Moment hierarchy for the spin-1/2 Heisenberg model on the frustrated bilayer square-octagon lattice, J = (0.5, 0.2, −0.6, −1, 1)

Spins 1/2 sit on the infinite frustrated bilayer square-octagon lattice. Its 2D cell has eight sites (A1 to A8), and A5(0,−1) is A5 shifted by (0,−1) cells. Each cell's 28 bonds form five symmetry classes:
class 1, J₁ = 0.5: A1–A2, A1–A8, A2–A5, A3–A4, A3–A7, A4–A6, A5–A8, A6–A7 (in a layer, making squares)
class 2, J₂ = 0.2: A1–A5(0,−1), A2–A8(−1,0), A3–A6(−1,0), A4–A7(0,1) (in a layer, making dimers)
class 3, J₃ = −0.6: A1–A7, A2–A3, A4–A5, A6–A8 (rungs, making dimers)
class 4, J₄ = −1: A1–A3, A1–A6, A2–A4, A2–A7, A3–A5, A4–A8, A5–A6, A7–A8 (diagonals between the layers, making squares)
class 5, J₅ = 1: A1–A4(0,−1), A2–A6(−1,0), A3–A8(−1,0), A5–A7(0,1) (diagonals between the layers, making dimers)
H = Σ J Sᵢ·Sⱼ counts each bond once, with ħ = 1. Bound the ground-state energy per site, e.

Bounds and proved ranges are rounded outwards (lower ends down, upper ends up), and a tiny safety margin can shift even round values. Gaps and percentages come from the printed numbers.

Let c₁, c₂, c₃, c₄, c₅ be the means of ⟨S·S⟩ over each class. Then e = 0.5 c₁ + 0.1 c₂ − 0.3 c₃ − c₄ + 0.5 c₅. Adding angular momenta shows −c₃ ≥ −1/4 on a bond, −c₄ ≥ −1/4 on a bond, c₂ + c₅ ≥ −1 on a two-arm star (A1, A4(0,−1), A5(0,−1)), c₁ + c₅ ≥ −1 on a two-arm star (A1, A2, A4(0,−1)) and 2c₁ + c₅ ≥ −5/4 on a three-arm star (A1, A2, A8, A4(0,−1)). Multiplying by 0.3, 1, 0.1, 0.3 and 0.1 and summing gives e ≥ −0.8500.

Any state bounds e from above. These repeat a unit along the given cell vectors, perhaps with commuting or disjoint gates on top, so that interval arithmetic can evaluate them on the infinite lattice.
optimized unit | repeated by | e ≤
eight unentangled spins | (1,0) (0,1) | −0.4 + 10⁻⁶
eight spins with 28 commuting gates exp(−iθSᶻSᶻ), one a bond, in local axes | (1,0) (0,1) | −0.4793
one 16-site cluster | (1,1) (1,−1) | −0.4813
one 16-site cluster joined by four 4-site gates | (1,1) (1,−1) | −0.4869

The matrix ⟨P†Q⟩ over any list of operators is positive semidefinite in every state. A ground state averaged over symmetries keeps its energy, so entries can be equated under translations and 16 point operations, and many vanish or coincide by spin symmetries and time reversal. Optimizing over the remaining entries, or moments, is a semidefinite program, whose dual certificate is verified in interval arithmetic. The list is centred on A1, with 1 included, and reach is the sum of an operator's sites' distances from the centre, in bonds. For example, with A1, A2, A5(0,−1) as sites 0 to 2, the matrix's real part, summed over components, includes
P \ Q | S₀ | S₁ | S₂ | iS₀×S₁ | iS₀×S₂
S₀ | 3/4 | c₁ | c₂ | −c₁ | −c₂
S₁ | c₁ | 3/4 | ⟨S₁·S₂⟩ | c₁ | 0
S₂ | c₂ | ⟨S₁·S₂⟩ | 3/4 | 0 | c₂
iS₀×S₁ | −c₁ | c₁ | 0 | 3/8 − (1/2)c₁ | (1/2)⟨S₁·S₂⟩
iS₀×S₂ | −c₂ | 0 | c₂ | (1/2)⟨S₁·S₂⟩ | 3/8 − (1/2)c₂

rung | operators added (how many) | moments | e ≥ | relative gap to −0.4869 | uncertified c₁, c₂, c₃, c₄, c₅ | seconds
1 | Sᵢ to reach 1 (8) | 9 | −1.2001 | 146% | −0.75, 0.75, −0.75, 0.75, −0.75 | <0.1
2 | Sᵢ to reach 3 (34) | 47 | −1.2001 | 146% | −0.75, 0.75, −0.75, 0.75, −0.75 | <0.1
3 | Sᵢ·Sⱼ on bonds to reach 6 (89) | 352 | −0.6146 | 26% | −0.30, 0.13, −0.08, 0.20, −0.60 | 0.1
4 | Sᵢ×Sⱼ on bonds to reach 4 (45) | 572 | −0.5313 | 9.1% | −0.24, 0.10, −0.09, 0.19, −0.51 | 0.3
5 | rank-2 SᵢSⱼ on bonds to reach 4 (45) | 572 | −0.5313 | 9.1% | −0.24, 0.10, −0.09, 0.19, −0.51 | 0.2
6 | products of spins two steps apart to reach 3 (96) | 1202 | −0.5233 | 7.5% | −0.23, 0.09, −0.08, 0.18, −0.52 | 0.9
7 | three-spin products to reach 2 (84) | 1384 | −0.5179 | 6.4% | −0.23, 0.10, −0.09, 0.18, −0.52 | 2
8 | Sᵢ to reach 5 (82); Sᵢ×Sⱼ on bonds to reach 6 (89); rank-2 SᵢSⱼ on bonds to reach 6 (89); three-spin products to reach 3 (240) | 4338 | −0.5090 | 4.5% | −0.22, 0.11, −0.09, 0.18, −0.51 | 30
Rank 2 is the symmetric traceless part of the tensor product, and pairs two steps apart get all three products. Three-spin products live on connected triples, as Sᵢ(Sⱼ·Sₖ) and Sᵢ·(Sⱼ×Sₖ). The levels of a bond require −c₂ ≥ −0.25, but rungs 1 and 2 have −0.75 and −0.75. Rung 3 has −0.13.

Starting from rung 7's −0.5179, each group of operators is either dropped or extended by one shell, and the extensions' gains were used to choose rung 8:
operators | e ≥ if dropped | next reach (how many) | moments | e ≥ if extended
Sᵢ | −0.5260 | 4 (56) | 1918 | −0.5152
Sᵢ·Sⱼ on bonds | −0.5186 | 7 (149) | 1788 | −0.5175
Sᵢ×Sⱼ on bonds | −0.5247 | 5 (81) | 1952 | −0.5147
rank-2 SᵢSⱼ on bonds | −0.5179 | 5 (81) | 1952 | −0.5179
products of spins two steps apart | −0.5229 | 4 (240) | 2661 | −0.5154
three-spin products | −0.5233 | 3 (240) | 2339 | −0.5158
Dropping Sᵢ costs most, 0.0081 or 26% of that rung's gap. Of the extensions that were run, that of Sᵢ×Sⱼ on bonds gains most, 0.0032 or 10% of that rung's gap. Adding Sᵢ·Sⱼ on bonds gained 0.5855 at first, but only 0.0007 of that is lost by dropping them now.

Rung 8 raises the −0.8500 worked out above to −0.5090, with a separate certificate that isn't printed. So −0.5090 ≤ e ≤ −0.4869, which is 0.0869 to 0.1090 below the unentangled state's −0.4. Diagonalizing 16 sites with periods (1,1) (1,−1) gives an uncertified −0.5287, which the lower bound rules out for the infinite lattice. Minimizing and maximizing a mean under rung 7 and e ≤ −0.4869 bounds it too.
symmetry-averaged mean | rung 8, uncertified | best trial state | proved range
c₁ | −0.223 | −0.233 | −0.382 to 0.071
c₂ | 0.105 | 0.141 | −0.240 to 0.233
c₃ | −0.090 | −0.114 | not run
c₄ | 0.179 | 0.177 | not run
c₅ | −0.512 | −0.484 | −0.678 to −0.329
S·S on A1–A5 (2 steps) | 0.171 | not run | ≥ −0.046
S·S on A1–A4 (2 steps) | −0.190 | not run | −0.391 to 0.098
S·S on A1–A1(1,0) (3 steps) | 0.144 | not run | ≥ −0.158
S·S on A1–A1(0,1) (3 steps) | 0.157 | not run | not run
S·S on A1–A5(1,−1) (4 steps) | 0.175 | not run | not run

At other values of J₅, rung 7 and a state with commuting gates, its repeating unit and angles chosen afresh for each row, give these bounds, beside some of the rung's uncertified means:
J₅ | e ≥ | e ≤ | relative gap | c₅ | S·S on A1–A5
0.25 | −0.3693 | −0.3413 | 8.2% | −0.15 | 0.23
0.5 | −0.4052 | −0.3801 | 6.6% | −0.37 | 0.22
0.75 | −0.4568 | −0.4262 | 7.2% | −0.45 | 0.20
1.25 | −0.5868 | −0.5393 | 8.8% | −0.58 | 0.14
1.5 | −0.6621 | −0.6060 | 9.3% | −0.62 | 0.11
2 | −0.8259 | −0.7591 | 8.8% | −0.68 | 0.07